Replacing the long-range repulsion in a C₁₂H₁₂ hydrocarbon with one octagon by a short-range lower bound

The molecule is C₁₂H₁₂, with the SMILES C=CC1=CC=CC=CC(C=C)=C1. Its 12 carbons, numbered in that order, have one π orbital each, and the 12 bonds are 1–2–…–11, 3–12 and 9–12. The Hamiltonian is H = −t Σ hᵢⱼ + U Σ nᵢ↑nᵢ↓ + Σ Vᵢⱼ(nᵢ − 1)(nⱼ − 1), where hᵢⱼ = Σσ (c†ᵢσ cⱼσ + h.c.) hops along a bond. Here t = 2.4 eV and U = 11.26 eV. The geometry is idealized as flat, with bonds of 1.4 Å, regular rings, radial bonds from the rings and 120° angles in the chains; 1–2–3–12 and 12–9–10–11 are trans. The last sum has each pair of atoms once. At r Å apart, Vᵢⱼ is Ohno's form U/√(1 + (Ur/14.4)²) rounded to 0.01 eV, which at the shortest distances gives 7.59 eV at 1.40 Å, 5.42 eV at 2.33 Å and 5.25 eV at 2.425 Å.

E₀ is the lowest energy of this finite Pariser–Parr–Pople model with 12 π electrons. How much of the repulsion can a short-range model keep, while staying below it as an operator?

Bounds are rounded outwards (lower ones down, upper ones up), and the uniform repulsion W is rounded down. Errors come from the printed numbers.

Up to one-body terms the repulsion is ½Σᵢⱼ Vᵢⱼnᵢnⱼ, with Vᵢᵢ = U. Some of its rows are:
atom 1: 11.26, 7.59, 5.25, 4.91, 3.45, 2.68, 2.39, 2.43, 2.81, 2.37, 1.95, 3.74
atom 2: 7.59, 11.26, 7.59, 5.42, 3.67, 2.95, 2.76, 2.95, 3.67, 3.04, 2.37, 5.42
atom 3: 5.25, 7.59, 11.26, 7.59, 4.99, 3.98, 3.72, 3.98, 4.99, 3.67, 2.81, 7.59
atom 4: 4.91, 5.42, 7.59, 11.26, 7.59, 4.99, 3.98, 3.72, 3.98, 2.95, 2.43, 4.99
atom 5: 3.45, 3.67, 4.99, 7.59, 11.26, 7.59, 4.99, 3.98, 3.72, 2.76, 2.39, 3.98
atom 6: 2.68, 2.95, 3.98, 4.99, 7.59, 11.26, 7.59, 4.99, 3.98, 2.95, 2.68, 3.72

Put xᵢ = nᵢ − 1, so that Σxᵢ = 0; all eigenvalues below are on such neutral vectors. If V − W is positive semidefinite on them, dropping ½x·(V − W)x can only lower the energy. This is Onsager's argument, and it leaves the repulsion W and a one-body potential. The simpler model's ground state, tried in the full H, also gives an upper bound. A uniform on-site W can be as large as V's least eigenvalue, 1.718 eV, whose charge pattern is (0.09, −0.16, 0.43, −0.33, 0.28, −0.27, 0.28, −0.33, 0.43, −0.16, 0.09, −0.35). With W = 1.71 eV, the dropped term's mean in H's numerical ground state is spread over V's eigenvectors as follows.

eigenvalue v | ⟨x²⟩ along it | ½(v − 1.71)⟨x²⟩
1.718 | 0.6573 | 0.003
2.076 | 0.6023 | 0.110
2.304 | 0.5719 | 0.170
3.123 | 0.5259 | 0.372
3.284 | 0.5424 | 0.427
4.968 | 0.3866 | 0.630
5.023 | 0.3278 | 0.543
8.463 | 0.1401 | 0.473
9.001 | 0.1625 | 0.592
15.511 | 0.0827 | 0.571
18.980 | 0.0616 | 0.532

A small semidefinite program then chooses, for each of three ranges, a W that is positive semidefinite on neutral vectors and makes that mean nearly least, and V − W ⪰ 0 is checked exactly after rounding. The table has one entry of each symmetry class where some W isn't 0.

atom or pair | V | W on-site | W up to one bond | W up to two bonds
1 | 11.26 | 4.05 | 6.51 | 7.13
2 | 11.26 | 2.36 | 4.53 | 6.43
3 | 11.26 | 0.26 | 3.89 | 5.34
4 | 11.26 | 1.71 | 4.35 | 4.68
5 | 11.26 | 2.26 | 4.87 | 6.87
6 | 11.26 | 1.35 | 4.66 | 7.08
12 | 11.26 | 3.51 | 3.44 | 6.02
1–2 | 7.59 | 0 | 2.19 | 3.28
2–3 | 7.59 | 0 | 1.16 | 2.47
3–4 | 7.59 | 0 | 1.09 | 1.72
3–12 | 7.59 | 0 | 1.11 | 2.40
4–5 | 7.59 | 0 | 1.69 | 2.42
5–6 | 7.59 | 0 | 1.63 | 3.50
1–3 | 5.25 | 0 | 0 | 0.78
2–4 | 5.42 | 0 | 0 | 0.23
2–12 | 5.42 | 0 | 0 | 0.95
3–5 | 4.99 | 0 | 0 | 0.43
3–9 | 4.99 | 0 | 0 | 0.38
4–6 | 4.99 | 0 | 0 | 0.48
4–12 | 4.99 | 0 | 0 | 0.18
5–7 | 4.99 | 0 | 0 | 1.16

Each interacting model's energy is certified by Barta's inequality in Lieb's cone of spin-reflection-positive states, in about 7.3 s. The best determinant found, which breaks spin symmetry with |n↑ − n↓| up to 0.51, gives −23.645 eV, which is 1.563 eV above the last row's upper bound. Errors are measured from that bound, as shares of this correlation energy.

W | largest eigenvalue of V − W | dropped term's mean in H's state | Σ⟨nᵢ↑nᵢ↓⟩ in the simpler model | E₀ ≥ | E₀ ≤ | lower bound's error
none (Hartree) | 18.98 | 7.894 | degenerate | −35.170 | – | 637%
uniform on-site | 17.27 | 4.423 | 2.53 | −30.529 | −23.954 | 340%
on-site | 16.77 | 3.594 | 2.41 | −29.550 | −24.175 | 278%
up to one bond | 11.55 | 1.490 | 2.19 | −26.853 | −25.017 | 105%
up to two bonds | 8.54 | 0.661 | 2.10 | −25.910 | −25.162 | 45%
all of V | 0.00 | 0.000 | 2.03 | −25.210 | −25.208 | –

Cutting V off in the fluctuations x, while keeping the one-body potential, isn't safe. Taking U alone or U and the bonds' Vᵢⱼ as W leaves least eigenvalues of −9.54 and −10.97 eV in V − W, and gives energies of about −14.717 and −35.379 eV, the first of which is above E₀.